Ground-state bootstrap of three planar rotors with dipole-like coupling

The angles φⱼ have period 2π, and nⱼ = −i ∂/∂φⱼ has no cut-off. H = n₁² + n₂² + n₃² + V, with
  V = −cos φ₁ − 2 cos φ₃ − 1.5 cos(φ₁ + φ₂) − 0.5 cos(φ₁ − φ₂) − 1.5 cos(φ₂ + φ₃) − 0.5 cos(φ₂ − φ₃).
Bound the ground energy E₀ on both sides.

Bounds, including derived ones, are rounded outwards (lower ones down, upper ones up). Gaps and growth factors come from the printed numbers.

The ground state is invariant under (φ₁, φ₂, φ₃) → (−φ₁, −φ₂, −φ₃). For an angle θ, write i[H, θ] = 2κm with [θ, m] = i, and V′ = i[m, V]. The stationarity of m sin tθ is the recursion 2κt⟨m cos tθ m⟩ = ⟨V′ sin tθ⟩ − ½κt³⟨cos tθ⟩. For instance, at t = 1:
  θ = φ₁ + φ₂: κ = 2, m = 0.5n₁ + 0.5n₂, V′ = 0.5 sin φ₁ + 1.5 sin(φ₁ + φ₂) + 0.75 sin(φ₂ + φ₃) + 0.25 sin(φ₂ − φ₃)
    ⟨m cos θ m⟩ = (6 + 2⟨cos φ₂⟩ − 8⟨cos(φ₁ + φ₂)⟩ + ⟨cos(φ₁ + φ₃)⟩ + 3⟨cos(φ₁ − φ₃)⟩ − 2⟨cos(2φ₁ + φ₂)⟩ − 6⟨cos(2φ₁ + 2φ₂)⟩ − 3⟨cos(φ₁ + 2φ₂ + φ₃)⟩ − ⟨cos(φ₁ + 2φ₂ − φ₃)⟩)/32
  θ = φ₁: κ = 1, m = n₁, V′ = sin φ₁ + 1.5 sin(φ₁ + φ₂) + 0.5 sin(φ₁ − φ₂)
    ⟨m cos θ m⟩ = 0.25 − 0.25⟨cos φ₁⟩ + 0.5⟨cos φ₂⟩ − 0.25⟨cos 2φ₁⟩ − 0.375⟨cos(2φ₁ + φ₂)⟩ − 0.125⟨cos(2φ₁ − φ₂)⟩
  θ = φ₁ − φ₂: κ = 2, m = 0.5n₁ − 0.5n₂, V′ = 0.5 sin φ₁ + 0.5 sin(φ₁ − φ₂) − 0.75 sin(φ₂ + φ₃) − 0.25 sin(φ₂ − φ₃)
    ⟨m cos θ m⟩ = (2 + 2⟨cos φ₂⟩ + 3⟨cos(φ₁ + φ₃)⟩ + ⟨cos(φ₁ − φ₃)⟩ − 8⟨cos(φ₁ − φ₂)⟩ − 2⟨cos(2φ₁ − φ₂)⟩ − 2⟨cos(2φ₁ − 2φ₂)⟩ − ⟨cos(φ₁ − 2φ₂ + φ₃)⟩ − 3⟨cos(φ₁ − 2φ₂ − φ₃)⟩)/32

For a real periodic F, H is the local energy ε = (H exp F)/exp F plus a positive form in the operators ∂ⱼ − ∂ⱼF. Take
  F = 0.6 cos φ₁ + 0.4 cos φ₃ + 0.3 cos(φ₁ + φ₂) + 0.1 cos(φ₁ − φ₂) + 0.5 cos(φ₂ + φ₃) + 0.3 cos(φ₂ − φ₃)
  ∂₁F = −0.6 sin φ₁ − 0.3 sin(φ₁ + φ₂) − 0.1 sin(φ₁ − φ₂)
  ∂₂F = −0.3 sin(φ₁ + φ₂) + 0.1 sin(φ₁ − φ₂) − 0.5 sin(φ₂ + φ₃) − 0.3 sin(φ₂ − φ₃)
  ∂₃F = −0.4 sin φ₃ − 0.5 sin(φ₂ + φ₃) + 0.3 sin(φ₂ − φ₃)
  ε = −0.7 − 0.4 cos φ₁ − 0.56 cos φ₂ − 1.6 cos φ₃ + 0.18 cos 2φ₁ − 0.9 cos(φ₁ + φ₂) − 0.14 cos(φ₁ + φ₃) − 0.18 cos(φ₁ − φ₃) − 0.3 cos(φ₁ − φ₂) − 0.5 cos(φ₂ + φ₃) + 0.1 cos(φ₂ − φ₃) + 0.08 cos 2φ₃ + 0.18 cos(2φ₁ + φ₂) + 0.06 cos(2φ₁ − φ₂) + 0.2 cos(φ₂ + 2φ₃) + 0.12 cos(φ₂ − 2φ₃) + 0.09 cos(2φ₁ + 2φ₂) + 0.01 cos(2φ₁ − 2φ₂) + 0.15 cos(φ₁ + 2φ₂ + φ₃) + 0.09 cos(φ₁ + 2φ₂ − φ₃) + 0.03 cos(φ₁ − 2φ₂ + φ₃) + 0.05 cos(φ₁ − 2φ₂ − φ₃) + 0.25 cos(2φ₂ + 2φ₃) + 0.09 cos(2φ₂ − 2φ₃)
A sum of squares proves ε ≥ −3.95, so E₀ ≥ −3.95.

At level L, an operator O combines products of up to L of V's exponentials, and of up to L − 1 with one nⱼ. Every state has ⟨O†O⟩ ≥ 0, and the ground state is stationary and has ⟨O†[H, O]⟩ ≥ 0 too. The least and greatest ⟨H⟩ that they allow bound E₀, by exactly checked semidefinite duals. The gap is from the lower bound to the best trial energy, relative to the energy gained from V, −E₀ ≈ 3.34.

L | operators | lower, from ⟨O†O⟩ alone | lower | upper | gap | seconds
1 | 16 | −3.69 | −3.63 | none | 0.086 | 0.1
2 | 96 | −3.366 | −3.3484 | −1.29 | 0.0019 | 42

Trial states give E₀ ≤ −3.293 (a product state) and E₀ ≤ −3.3420 (all |nⱼ| ≤ 9). With constraints left out at level 2:

restriction | lower | distance from the best trial energy grows by
no product of two exponentials | −3.379 | ×5.8
no new operator uses φ₁ + φ₂ | −3.3517 | ×1.5
no new operator uses φ₁ | −3.353 | ×1.7

The constraints bound other means too. The last two columns are uncertified.

mean of | certified at level 2, with ⟨H⟩ ≤ the trial energy | an optimum of ⟨O†O⟩ ≥ 0 at level 1 | product state
cos(φ₁ − φ₂) | [0.556, 0.570] | 0.56 | 0.62
cos(φ₁ + φ₂) | [0.654, 0.667] | 0.67 | 0.62
cos(φ₂ − φ₃) | [0.595, 0.606] | 0.59 | 0.65
cos(φ₂ + φ₃) | [0.6738, 0.6834] | 0.69 | 0.65

O = −sin φ₁ − 0.4 sin φ₃ + 0.2 sin(φ₁ + φ₂) + 0.2 sin(φ₂ + φ₃) + 0.1 sin(φ₂ − φ₃) has zero mean, ⟨O[H, O]⟩ ≤ 0.686 and ⟨O²⟩ ≥ 0.349, so E₁ − E₀ ≤ 1.966 (diagonalization gives 1.671). Second-order perturbation theory gives −3.750, which is provably too low. The harmonic approximation min V + ½Σω, with min V ≈ −7 and ω ≈ 2.10, 2.67, 3.24, gives −2.995, which is provably too high.